The ground-state spin of spins 1/2 on a trivalent cage of 2 triangles, 1 quadrilateral, 4 pentagons and 1 hexagon

All 12 sites have spin s = 1/2. H = Σ J Sᵢ·Sⱼ over 18 bonds:
J = 1 on the path 1–2–…–12, 1–3, 1–7, 2–9, 4–10, 5–12, 6–12, 8–11
Without diagonalizing, which total spin from 0 to 6 has the least energy E(S)? M is the total Sᶻ.

Bounds are rounded outwards (lower ones down, upper ones up). Differences and the percentage come from the printed bounds.

Lieb–Mattis fails on the loop 1–2–3–1, with its 3 antiferromagnetic bonds. A best collinear state turns 3, 5, 7, 9, 11 down and frustrates 1–2, 4–10, 6–12, for an energy −4.5 + 2×0.75 = −3 and |M| = 1.

S(A) sums the spins on the sites A, and a ⊗ b → c gives the sizes of two spins and of their sum. In a coupled state Sᵢ acts as gᵢS(A) (projection theorem), with g = 1 at first. Joining A to B adds the energy K times the product S(A)·S(B), where K = Σ J gᵢgⱼ over the bonds between them:
  Align S(4,6) to 1: g = 1/2.
  Align S(8,10) to 1: g = 1/2.
  S₁ with S₇, 1/2 ⊗ 1/2 → 0: product (0 − 0.75 − 0.75)/2 = −0.75, K = 1, energy −0.75.
  S(4,6) with S₅, 1 ⊗ 1/2 → 1/2: product (0.75 − 2 − 0.75)/2 = −1, K = 2×1×(1/2) = 1, energy −1; g scales by (2 − 1)/0.75 = 4/3 and −1/3.
  S(8,10) with S₉, 1 ⊗ 1/2 → 1/2: product (0.75 − 2 − 0.75)/2 = −1, K = 2×1×(1/2) = 1, energy −1; g scales by (2 − 1)/0.75 = 4/3 and −1/3.
  S(8,9,10) with S₁₂, 1/2 ⊗ 1/2 → 1: product (2 − 0.75 − 0.75)/2 = 0.25, K = 0, energy 0; g scales by 1/2 and 1/2.
  S(4,5,6) with S₁₁, 1/2 ⊗ 1/2 → 1: product (2 − 0.75 − 0.75)/2 = 0.25, K = 0, energy 0; g scales by 1/2 and 1/2.
  S(4,5,6,11) with S(8,9,10,12), 1 ⊗ 1 → 0: product (0 − 2 − 2)/2 = −2, K = 1×(1/3)×(1/3) + 1×(−1/6)×(1/2) + 3×1×(1/3)×(1/2) + 1×(1/2)×(1/2) = 7/9, energy −14/9.
  S₂ with S₃, 1/2 ⊗ 1/2 → 0: product (0 − 0.75 − 0.75)/2 = −0.75, K = 1, energy −0.75.
So min E ≤ −2×0.75 − 2×1 − 14/9 = −91/18, with S = 0. A matrix-product state certifies E(0) ≤ −5.6776. Any sector with a lower bound above that is out.

Split H − 2.5M into solvable pieces, whose minima add up to a lower bound. M′ is a piece's own M:
  0.65 S₁·S₇ − 0.65M′ is least at 1/2 ⊗ 1/2 → 0: 0.65×(−0.75) − 0.65×0 = −0.4875; likewise S₃·S₄, S₄·S₅ and S₆·S₇
  S₂·S₉ − M′ is least at 1/2 ⊗ 1/2 → 0: −0.75 − 1×0 = −0.75; likewise S₁₁·S₁₂
  0.7 S₄·S₁₀ − 0.7M′ is least at 1/2 ⊗ 1/2 → 0: 0.7×(−0.75) − 0.7×0 = −0.525; likewise S₇·S₈
  0.15 S₄·S(3,5) − 0.2M′ is least at 1/2 ⊗ 1 → 1/2: 0.15×(−1) − 0.2×(1/2) = −0.25; likewise S₇·S(1,6)
  0.1 S₄·S(3,10) − 0.15M′ is least at 1/2 ⊗ 1 → 1/2: 0.1×(−1) − 0.15×(1/2) = −0.175; likewise S₄·S(5,10), S₇·S(1,8) and S₇·S(6,8)
  0.1 S₄·S(3,5,10) is least at 1/2 ⊗ 3/2 → 1: 0.1×(−1.25) = −0.125; likewise S₇·S(1,6,8)
  0.5 S(1,2,3)² − 1.5M′ is least at spin 1/2: 0.5×0.75 − 1.5×(1/2) = −0.375; likewise S(5,6,12)²
  S(8,10)·S(9,11) − 1.5M′ is least at 1 ⊗ 1 → 1: −1 − 1.5×1 = −2.5
Bonds in several pieces get their full J: 0.65 + 0.15 + 2×0.1 = 1 on 1–7; 0.7 + 3×0.1 = 1 on 4–10 (and bonds equivalent by symmetry). The pieces' fields total 1.5 + 0.65 + 0.2 + 0.15 = 2.5 on 1, 3, 5, 6; 1.5 + 1 = 2.5 on 2, 9, 11, 12; 0.7 + 2×0.65 + 0.2 + 2×0.15 = 2.5 on 4, 7; 1.5 + 0.7 + 2×0.15 = 2.5 on 8, 10. Subtract the squares' s(s+1) terms, 2.25. The sum is −4×0.4875 − 2×0.75 − 2×0.525 − 2×0.25 − 4×0.175 − 2×0.125 − 2×0.375 − 2.5 − 2.25 = −11.45, so at M = S, E(S) ≥ −11.45 + 2.5S. That reaches −5.6776 at S ≈ 2.31, and excludes S ≥ 3.

A moment bound minimizes ⟨H⟩ requiring only ⟨O†O⟩ ≥ 0 for spin polynomials O of a given degree (at degree 3, scalars and vectors on connected sites), and that S² acts as S(S+1) in the moments used. Optimality adds two facts about a sector's lowest state: ⟨[H, Sᵢ·Sⱼ×Sₖ]⟩ = 0, and ⟨[O, [H, O]]⟩ ≥ 0 for O = Σ c Sᵢ·Sⱼ. Certified bounds on E(S) (costs are for S = 0), with a dash where one wasn't run:
S | multiplets | degree 1 (23 moments, <0.1 s) ≥ | degree 2 (428, 0.4 s) ≥ | + optimality (428, 0.6 s) ≥ | + degree 3 (1299, 3 s) ≥ | trial ≤
0 | 132 | −9.8373 | −5.8577 | −5.8198 | −5.7027 | −5.6776
1 | 297 | −9.5192 | −5.6342 | −5.5872 | −5.4943 | −5.4456
2 | 275 | −8.6562 | −4.7436 | – | – | –
The spins not listed are already excluded.

Degree 1 removes none; degree 2 removes S = 1 and 2. E(0) is enclosed to 0.0251 (0.44% of 5.6776). So the ground state has S = 0, and not the collinear 1. The lowest level of another spin lies between −5.4943 + 5.6776 = 0.1833 and −5.4456 + 5.7027 = 0.2571 higher. In H − hM, no higher spin crosses before h = 0.1833.

Uncertified, symmetrized ⟨Sᵢ·Sⱼ⟩ at S = 0 in the last relaxation (trial state in brackets), for one bond of each symmetry class: −0.23 (−0.23) on 1–2, −0.23 (−0.23) on 1–3, −0.40 (−0.40) on 1–7, −0.37 (−0.38) on 2–9, −0.25 (−0.24) on 4–10, −0.38 (−0.37) on 8–9.